Bounds on the spin states of a dimer of edge-sharing t₂g ions with three electrons

The cluster has six orbitals and three electrons, with model parameters in eV:
- ions A and B: orbitals xz, yz and xy at ε = 0, with xz and yz raised by 0.5; U = 2, J = 0.3
Each atom has Σ εᵢnᵢ + U Σ nᵢ↑nᵢ↓, plus Kanamori's (U − 5J/2)nᵢnⱼ − 2J Sᵢ·Sⱼ + J(c†ᵢ↑c†ᵢ↓cⱼ↓cⱼ↑ + h.c.) for each pair of its orbitals. The hopping −t Σσ (c†ᵢσ cⱼσ + h.c.) has t = 0.6 for A(xy)–B(xy); t = −0.2 for A(xz)–B(yz) and A(yz)–B(xz).

E(S) is this finite model's lowest energy with total spin S, measured from 1.6 eV, the rounded minimum without hopping. Which spin is lowest, and how much of the Hilbert space does a proof need?

Bounds are rounded outwards (lower ones down, upper ones up, after a tiny safety margin that can shift even round values). Unless stated otherwise, differences and percentages come from the printed numbers.

Write n(s) for an atom with n electrons and spin s. The atomic multiplets used below are
- A and B: 0(0) at 0; 1(1/2) at 0 and 0.5; 2(1) at 1.6 and 2.1; 2(0) at 1.874, 2.2, 2.7 and 3.426; 3(3/2) at 4.3; 3(1/2) at 4.917 and 6.083

Sort the states of spin S into classes by the multiplet on each atom, merging classes that differ by a symmetry of the bond pattern. If a state's parts have lengths xₖ, then ⟨H⟩ ≥ Σ fₖxₖ² − 2Σ τₖₗxₖxₗ, where fₖ is class k's atomic energy and τₖₗ, for l < k, is the norm of the hopping between two classes. So this comparison matrix's lowest eigenvalue bounds E(S) from below. H also conserves the parity of the electron count in each of {A(xz), B(yz)}, {A(yz), B(xz)} and {A(xy), B(xy)}, so each parity sector can have its own matrix, and E(S) is at least the least of their bounds. Numerically a lowest state lies in (even, odd, even) for S = 1/2 and (odd, odd, odd) for S = 3/2. There the matrix has eight classes for S = 1/2 and three classes for S = 3/2. Hopping within a class lowers f by the amount shown.

class | A B | f | τ to earlier rows, S = 1/2 | τ to earlier rows, S = 3/2 | x² at the bound, S = 1/2 | true weight
1 | 2(1) 1(1/2) | 0 | 0.100 within | no such state | 0.626 | 0.653
2 | 2(1) 1(1/2) | 1.6 + 0.5 − 1.6 = 0.5 | no such state | 0.600 within | – | –
3 | 2(1) 1(1/2) | 2.1 − 1.6 = 0.5 | no such state | 0.283 to 2 | – | –
4 | 2(0) 1(1/2) | 0.6 | 0.173 to 1, 0.100 within | no such state | 0.106 | 0.083
5 | 2(0) 1(1/2) | 0.774 | 0.704 to 1, 0.407 to 4, 0.00813 within | no such state | 0.221 | 0.220
6 | 2(1) 1(1/2) | 1 | 0.0494 to 5, 0.100 within | no such state | 0.001 | 0.0001
7 | 2(0) 1(1/2) | 1.6 | 0.0403 to 5, 0.245 to 6, 0.200 within | no such state | 0.0007 | 0.00004
8 | 2(0) 1(1/2) | 2.326 | 0.210 to 1, 0.121 to 4, 0.0273 to 5, 0.166 to 6, 0.136 to 7, 0.0919 within | no such state | 0.006 | 0.005
9 | 3(3/2) 0(0) | 2.7 | no such state | 0.283 to 2, 0.600 to 3 | – | –
10 | 3(1/2) 0(0) | 3.317 | 0.708 to 1, 0.409 to 4, 0.196 to 5, 0.0654 to 6, 0.0534 to 7, 0.0188 to 8 | no such state | 0.037 | 0.037
11 | 3(1/2) 0(0) | 4.483 | 0.196 to 1, 0.113 to 4, 0.0123 to 5, 0.236 to 6, 0.193 to 7, 0.146 to 8 | no such state | 0.002 | 0.002

With their entries unrounded, the matrices' lowest eigenvalues are at least −0.7934 and −0.2970. Next, keep all states below a cut in f. Alone they give an upper bound. Keeping their coupling to the rest, whose own block is replaced by floors from its comparison matrix, gives a lower bound. For S = 1/2 the cuts keep 24 and 54 of 70 states. The last row is a verified diagonalization, and the others took 0.1 s in all.

method | E(1/2) | E(3/2)
classes by charge alone | ≥ −0.789 | ≥ −0.357
classes by multiplet | ≥ −0.794 | ≥ −0.297
classes by multiplet and parity | ≥ −0.794 | ≥ −0.297
cut at 1 eV | [−0.771, −0.587] | [−0.297, −0.212]
cut at 3 eV | [−0.767, −0.603] | [−0.297, −0.296]
all states | [−0.7668, −0.7667] | [−0.2970, −0.2969]

For S = 1/2 the multiplet bound in the sector shown misses the last row's upper end by 0.0267 eV, or 3.5% of |E(1/2)|, which measures the gain from hopping. Making the true state's couplings between classes all negative accounts for 12% of the unrounded slack; that part is interference around loops of classes. Finer classes needn't help: for S = 1/2, splitting the charge classes by multiplet lowers the bound. The ground state is a doublet, and the quartet is 469.7 to 469.9 meV higher. Given its upper bound, the rows down to classes by charge alone already exclude the other spin shown.

With every hopping scaled, the bound by multiplet and parity and a numerical eigenvector give these brackets.

factor | E(1/2) | E(3/2) | width/|E(1/2)|
0.25 | [−0.08142, −0.08062] | [−0.05001, −0.04999] | 0.99%
0.5 | [−0.2644, −0.2584] | [−0.10001, −0.09999] | 2.3%
1.5 | [−1.412, −1.359] | [−0.73819, −0.73818] | 3.9%
2 | [−2.069, −1.990] | [−1.19522, −1.19521] | 4.0%